Uncertainty principles compared for a quadratic potential with a 1/r⁴ core in three dimensions

(a) A particle in three dimensions has H = −∇² + V with V = r²/4 + 1/(4r⁴) (ħ²/2m = 1). E₀ is its lowest energy with angular momentum ℓ = 1. Find which inequalities for the kinetic energy T bound E₀, and how well.
(b) As in (a), with V = r²/2 + 1/(4r⁴).
(c) As in (a), with V = 9r² + 1/(4r⁴).

Bounds are rounded outwards (lower ones down, upper ones up). Gaps and percentages come from the rounded numbers as printed.

(a) Writing ψ = rYf(r), with Y a spherical harmonic, makes f a radial function in 5 dimensions, with ∇²f = f″ + 4f′/r and weight r⁴.

The radial field r^q has divergence (q + 4)r^(q − 1), so Cauchy–Schwarz gives 4T⟨r^(2q)⟩ ≥ (q + 4)²⟨r^(q − 1)⟩². The power means ⟨r^k⟩^(1/k) grow with k.

Hardy, q = −1. T ≥ (9/4)⟨1/r²⟩, so H ≥ U = r²/4 + 9/(4r²) + 1/(4r⁴), and
  r⁴(U − 3/2) = r⁶/4 − 3r⁴/2 + 9r²/4 + 1/4 = (1/4)r²(r² − 3)² + 1/4 ≥ 0
gives E₀ ≥ 3/2 = 1.5.

Coulomb, q = 0. With s = 1/⟨1/r⟩, T ≥ 4/s², while ⟨r²⟩ ≥ s² and ⟨1/r⁴⟩ ≥ 1/s⁴. So ⟨H⟩ ≥ F = s²/4 + 4/s² + 1/(4s⁴), and
  s⁴(F − 2) = s⁶/4 − 2s⁴ + 4s² + 1/4 = (1/4)s²(s² − 4)² + 1/4 ≥ 0
gives E₀ ≥ 2.

Heisenberg, q = 1. With s = √⟨r²⟩, T ≥ 25/(4s²), while ⟨r²⟩ = s² and ⟨1/r⁴⟩ ≥ 1/s⁴. So ⟨H⟩ ≥ F = s²/4 + 25/(4s²) + 1/(4s⁴), and
  s⁴(F − 5/2) = s⁶/4 − 5s⁴/2 + 25s²/4 + 1/4 = (1/4)s²(s² − 5)² + 1/4 ≥ 0
gives E₀ ≥ 5/2 = 2.5.

Upper bound. The mean energy of any trial state is at least E₀. Take f = φ = r^(11/32) e^(−9r²/32), so that f′/φ = 11/(32r) − 9r/16. Averaging over the normalized φ², ⟨rⁿ⁺²⟩/⟨rⁿ⟩ = (16n + 91)/18, so ⟨1/r⁴⟩ = 12/59, ⟨1/r²⟩ = 18/59 and ⟨r²⟩ = 91/18. Then
  kinetic = ⟨81r²/256 − 99/256 + 121/(1024r²)⟩ = 819/512 − 99/256 + 1089/30208 = 1179/944
  potential = ⟨r²/4 + 1/(4r⁴)⟩ = 91/72 + 3/59 = 5585/4248
and E₀ ≤ 1179/944 + 5585/4248 = 21781/8496 < 2.564.

So 2.500 ≤ E₀ ≤ 2.564, a gap of 3.1% of the height above the bottom of the well (2.09). Numerically (uncertified) E₀ ≈ 2.5575. On the same scale the lower bounds 1.500, 2.000 and 2.500 miss it by 51%, 27% and 2.8%, and the upper by 0.31%.

(b) Hardy, q = −1. T ≥ (9/4)⟨1/r²⟩, so H ≥ U = r²/2 + 9/(4r²) + 1/(4r⁴), and
  r⁴(U − 13/6) = r⁶/2 − 13r⁴/6 + 9r²/4 + 1/4 = (r² − 9/4)²(r²/2 + 13/480) + (9/160)(r² − 17/12)² ≥ 0
gives E₀ ≥ 13/6 > 2.166.

Coulomb, q = 0. With s = 1/⟨1/r⟩, T ≥ 4/s², while ⟨r²⟩ ≥ s² and ⟨1/r⁴⟩ ≥ 1/s⁴. So ⟨H⟩ ≥ F = s²/2 + 4/s² + 1/(4s⁴), and
  s⁴(F − 57/20) = s⁶/2 − 57s⁴/20 + 4s² + 1/4 = (s² − 23/8)²(s²/2 + 1/40) + 7s²/640 + 111/2560 ≥ 0
gives E₀ ≥ 57/20 = 2.85.

Heisenberg, q = 1. With s = √⟨r²⟩, T ≥ 25/(4s²), while ⟨r²⟩ = s² and ⟨1/r⁴⟩ ≥ 1/s⁴. So ⟨H⟩ ≥ F = s²/2 + 25/(4s²) + 1/(4s⁴), and
  s⁴(F − 53/15) = s⁶/2 − 53s⁴/15 + 25s²/4 + 1/4 = (1/2)s²(s² − 53/15)² + 7s²/900 + 1/4 ≥ 0
gives E₀ ≥ 53/15 > 3.533.

Upper bound. Take f = φ = r^(1/4) e^(−3r²/8), so that f′/φ = 1/(4r) − 3r/4. Averaging over the normalized φ², ⟨rⁿ⁺²⟩/⟨rⁿ⟩ = (2n + 11)/3, so ⟨1/r⁴⟩ = 3/7, ⟨1/r²⟩ = 3/7 and ⟨r²⟩ = 11/3. Then
  kinetic = ⟨9r²/16 − 3/8 + 1/(16r²)⟩ = 33/16 − 3/8 + 3/112 = 12/7
  potential = ⟨r²/2 + 1/(4r⁴)⟩ = 11/6 + 3/28 = 163/84
and E₀ ≤ 12/7 + 163/84 = 307/84 < 3.655.

So 3.533 ≤ E₀ ≤ 3.655, a gap of 4.2% of the height above the bottom of the well (2.89). Numerically (uncertified) E₀ ≈ 3.6436. On the same scale the lower bounds 2.166, 2.850 and 3.533 miss it by 51%, 27% and 3.8%, and the upper by 0.39%.

(c) Hardy, q = −1. T ≥ (9/4)⟨1/r²⟩, so H ≥ U = 9r² + 9/(4r²) + 1/(4r⁴), and
  r⁴(U − 49/5) = 9r⁶ − 49r⁴/5 + 9r²/4 + 1/4 = 9r²(r² − 3/5)² + (r² − 1/2)² + r²/100 ≥ 0
gives E₀ ≥ 49/5 = 9.8.

Coulomb, q = 0. With s = 1/⟨1/r⟩, T ≥ 4/s², while ⟨r²⟩ ≥ s² and ⟨1/r⁴⟩ ≥ 1/s⁴. So ⟨H⟩ ≥ F = 9s² + 4/s² + 1/(4s⁴), and
  s⁴(F − 62/5) = 9s⁶ − 62s⁴/5 + 4s² + 1/4 = 9s²(s² − 7/10)² + (1/5)(s² − 41/40)² + 319/8000 ≥ 0
gives E₀ ≥ 62/5 = 12.4.

Heisenberg, q = 1. With s = √⟨r²⟩, T ≥ 25/(4s²), while ⟨r²⟩ = s² and ⟨1/r⁴⟩ ≥ 1/s⁴. So ⟨H⟩ ≥ F = 9s² + 25/(4s²) + 1/(4s⁴), and
  s⁴(F − 46/3) = 9s⁶ − 46s⁴/3 + 25s²/4 + 1/4 = 9s²(s² − 7/8)² + (5/12)(s² − 123/160)² + 77/20480 ≥ 0
gives E₀ ≥ 46/3 > 15.33.

Upper bound. Take f = φ = r^(3/4) e^(−13r²/8), so that f′/φ = 3/(4r) − 13r/4. Averaging over the normalized φ², ⟨rⁿ⁺²⟩/⟨rⁿ⟩ = (2n + 13)/13, so ⟨1/r⁴⟩ = 169/45, ⟨1/r²⟩ = 13/9 and ⟨r²⟩ = 1. Then
  kinetic = ⟨169r²/16 − 39/8 + 9/(16r²)⟩ = 169/16 − 39/8 + 13/16 = 13/2
  potential = ⟨9r² + 1/(4r⁴)⟩ = 9 + 169/180 = 1789/180
and E₀ ≤ 13/2 + 1789/180 = 2959/180 < 16.44.

So 15.33 ≤ E₀ ≤ 16.44, a gap of 9.9% of the height above the bottom of the well (11.2). Numerically (uncertified) E₀ ≈ 16.374. On the same scale the lower bounds 9.80, 12.40 and 15.33 miss it by 59%, 35% and 9.3%, and the upper by 0.59%.